Freezing one spin at a time: a lower bound for a C₁₁H₁₁ cation with one square in the Hubbard model

The neutral parent is C₁₁H₁₁, with the SMILES [CH2]C(=C)C1=CC(C=CC=C)=C1. Its 11 carbons, numbered in that order, have one π orbital each, and the 11 bonds are 1–2–3, 4–5–…–10, 2–4, 4–11 and 6–11. The Hamiltonian is H = −t Σ hᵢⱼ + U Σ nᵢ↑nᵢ↓, where hᵢⱼ = Σσ (c†ᵢσ cⱼσ + h.c.) hops along a bond. Here t = 1 and U = 4, so energies are in units of t.

We bound E₀, the lowest energy of this finite lattice model with 10 π electrons, from below using only 11×11 matrices.

Bounds are rounded outwards (lower ones down, upper ones up), unless marked “about”. Gaps and percentages come from the printed numbers.

The Hückel levels are ±2.3344, ±1.7321, ±1.4142, ±0.7420 and 0 (three times), so 10 free electrons leave an open shell, with two in the three orbitals at 0. Minimizing the one-body part and the interaction separately gives about −12.45. From above, the best determinant found, which breaks spin symmetry with |n↑ − n↓| up to 0.88, gives −5.825 and a Lanczos vector of spin 0 over 213,444 determinants gives E₀ ≤ −7.035, a correlation energy of 1.210.

Every multiplet has a state with five electrons of each spin. Write H = H↑ + H↓, where H↑ has the up spins' one-body terms and half of the interaction. The down electrons don't move in H↑ (a Falicov–Kimball model), so its minimum is found by freezing them on five atoms, raising those by 2, and filling the lowest five levels. H↓ has the same minimum. There are 462 patterns, in 245 symmetry classes, and all were bounded in interval arithmetic in 0.02 s. These are the lowest eight and the highest two. A bond is cut if just one of its ends holds a frozen electron.

frozen on | equivalent patterns | bonds cut | moving electrons there | energy ≥
{1, 3, 4, 8, 10} | 1 | 8 | 0.63 | −4.1349
{1, 3, 6, 8, 10} | 1 | 8 | 0.64 | −4.1096
{1, 3, 4, 6, 10} | 1 | 9 | 0.66 | −4.1058
{1, 3, 5, 7, 11} | 1 | 8 | 0.70 | −4.0509
{1, 3, 5, 9, 11} | 1 | 8 | 0.71 | −4.0278
{1, 5, 7, 9, 11} | 2 | 9 | 0.66 | −4.0225
{1, 3, 4, 6, 8} | 1 | 10 | 0.73 | −4.0104
{5, 7, 8, 10, 11} | 1 | 7 | 0.62 | −4.0052
{2, 6, 7, 8, 9} | 1 | 6 | 0.60 | −3.1162
{6, 7, 8, 9, 10} | 1 | 2 | 0.92 | −3.1126

With {1, 3, 4, 8, 10} frozen, the filled levels are −2.005, −1.066, −0.806, −0.258 and 0, and the next is 1.175. Before rounding, the filled levels add up to the table's first energy, so E₀ ≥ 2×(−4.1349) = −8.2698. That closes 77% of the distance from −12.45 to the upper bound and leaves 102% of the correlation energy.

Nothing yet makes the frozen and the moving electrons share one density, as the two spins do at Sᶻ = 0 in any multiplet. Adding Σ wᵢ(nᵢ↑ − nᵢ↓) to H↑ and subtracting it from H↓ leaves H unchanged, and keeps the halves mirror images. A moving electron now pays wᵢ and a frozen one −wᵢ. The table gives mean densities per spin and atom for the pattern above, each rounded on its own, and tuned values of w, with w₁ = 0.

equivalent atoms | frozen | moving | trial state | w
1, 3 | 1 | 0.09 | 0.49 | 0
2 | 0 | 0.75 | 0.48 | 0.22
4 | 1 | 0.18 | 0.43 | 0.12
5, 11 | 0 | 0.82 | 0.47 | 0.02
6 | 0 | 0.45 | 0.40 | 0.12
7 | 0 | 0.73 | 0.44 | 0.13
8 | 1 | 0.17 | 0.42 | 0.12
9 | 0 | 0.80 | 0.46 | 0.16
10 | 1 | 0.11 | 0.46 | 0.04

lowest patterns now | bonds cut | filled levels' sum ≥ | Σw over the pattern | energy ≥
{1, 3, 4, 8, 9} | 7 | −3.5067 | 0.4 | −3.9067
{1, 3, 4, 6, 8} | 10 | −3.5416 | 0.36 | −3.9016
{1, 3, 4, 6, 9} | 10 | −3.5014 | 0.4 | −3.9014
{1, 2, 7, 9, 10} | 5 | −3.3507 | 0.55 | −3.9007
{1, 2, 7, 8, 10} | 5 | −3.3892 | 0.51 | −3.8992
{1, 3, 4, 8, 10} | 8 | −3.6185 | 0.28 | −3.8985

So E₀ ≥ 2×(−3.9067) = −7.8134, and the gap shrinks by 37%, to 64% of the correlation energy. For other U and electron numbers N the same steps give:

U | N | a lowest pattern at w = 0 | bonds cut | E₀ ≥ | with tuned w | E₀ ≤ (determinant)
−4 | 10 | {2, 5, 7, 9, 11} | 11 | −27.034 | −26.821 | −24.981
0.5 | 10 | {1, 3, 5, 7, 11} | 8 | −11.701 | −11.608 | −11.428
2 | 10 | {1, 3, 4, 8, 10} | 8 | −9.874 | −9.579 | −8.542
8 | 10 | {1, 3, 4, 8, 10} | 8 | −6.530 | −6.027 | −3.757
16 | 10 | {1, 3, 7, 8, 10} | 5 | −5.407 | −4.840 | −2.886
4 | 8 | {1, 3, 5, 10} | 5 | −10.009 | −8.959 | −7.134
4 | 12 | {2, 5, 6, 7, 9, 11} | 8 | −4.270 | −3.814 | −1.825